21 particles with the Gaussian core exp(−4r²) in a periodic 2D cell

21 identical classical particles lie in a periodic cell of area 21, which is a 60° rhombus. They and their images interact by v(r) = exp(−4r²). Enclose e₀, the least value of the energy per particle e.

Bounds, including the one on the difference from the infinite crystal, are rounded outwards (lower ones down, upper ones up). Gaps come from the printed bounds.

The edges are 4.924, 4.924, and the wave exp(2πik·x) with indices (n₁ n₂) has k² = q/18.187, where q = n₁² + n₂² − n₁n₂. Take Ewald's split v = s + w with s = v and w = 0, as this Gaussian is narrow, and let a hat denote the Fourier transform. Then e = b + ½ Σ s(r) + ½ Σ m ŵ(k). The first sum is over a particle's partners and images, averaged over particles, and the second over k ≠ 0, with m = |Σ exp(2πik·x)|²/441. The constant is b = [ŵ(0) − w(0)]/2 = 0. Both sums are nonnegative, so e₀ ≥ 0.

A Bravais lattice fits if its reciprocal basis has integer indices with determinant ±21. The best found are:
basis | q | first three r (partners) | ½ Σ s | e, at most
(1 5) (5 4) | 21, 21 | 1.075 (6), 1.861 (6), 2.149 (6) | 0.029596724004 | 0.029596725
(2 −3) (5 3) | 19, 19 | 1.022 (4), 1.218 (2), 1.641 (2) | 0.03329 | 0.03329
(1 4) (6 3) | 13, 27 | 0.845 (2), 1.218 (2), 1.306 (2) | 0.0611 | 0.0611
(3 3) (2 −5) | 9, 39 | 0.703 (2), 1.407 (2), 1.464 (4) | 0.139 | 0.139
None of 304 numerical descents beats the first.

Following Delsarte and Yudin, move a function g(x) = Σ g_k cos(2πk·x)/21 from the first sum to the second. Both stay nonnegative if g lies below s summed over images and g_k ≥ −ŵ(k), and the bound rises by [g₀ − g(0)]/2. Linear programs find g, and Taylor bounds on boxes prove the inequality. Gaps are relative to the 0.0296 between b and the upper bound. The relaxed (dual) optimum can give an unused wave an impossible m ≤ −0.002, and the first with k² < 5.5 is named.
q up to | waves | lower bound | gap | violated | seconds
4 | 18 | 0.0061 | 79% | m(3 2) = −0.28 | 0.07
12 | 42 | 0.02464 | 17% | m(4 3) = −0.16 | 0.2
19 | 72 | 0.029421 | 0.59% | m(5 5) = −0.14 | 0.2 (second of two passes)
39 | 150 | 0.029596663 | 0.00021% | – | 0.2 (second of two passes)
So 0.029596663 ≤ e₀ ≤ 0.029596725. The smallest gaps also reflect the solver's tolerance, which tightens from row to row.

Some waves of the best certificate, with m averaged over those related by symmetry (uncertified; 0 means zero within the solvers' tolerance):
indices | number | q | k | g_k | m, relaxed | m, trial
(1 1) | 6 | 1 | 0.234 | 0.231 | 0 | 0
(2 1) | 6 | 3 | 0.406 | 0.155 | 0 | 0
(2 2) | 6 | 4 | 0.469 | 0.125 | 0 | 0
(3 2) | 12 | 7 | 0.620 | 0.0619 | 0 | 0
(3 3) | 6 | 9 | 0.703 | 0.0356 | 0 | 0
(4 2) | 6 | 12 | 0.812 | 0.0143 | 0 | 0
(4 3) | 12 | 13 | 0.845 | 0.00971 | 0 | 0
(4 4) | 6 | 16 | 0.938 | 0.0023 | 0 | 0
(5 3) | 12 | 19 | 1.022 | 8.8×10⁻⁷ | 0 | 0
(5 4) | 12 | 21 | 1.075 | 0 | 0.50 | 0.50
(5 5) | 6 | 25 | 1.172 | 1.1×10⁻⁶ | 0 | 0
(6 3) | 6 | 27 | 1.218 | 3.8×10⁻⁶ | 0 | 0
(6 4) | 12 | 28 | 1.241 | 0.00024 | 0 | 0
(6 5) | 12 | 31 | 1.306 | 0.00054 | 0 | 0

The infinite triangular crystal has e = 0.029596724004. The trial matches that, and nothing in this cell is more than 6.2×10⁻⁸ lower.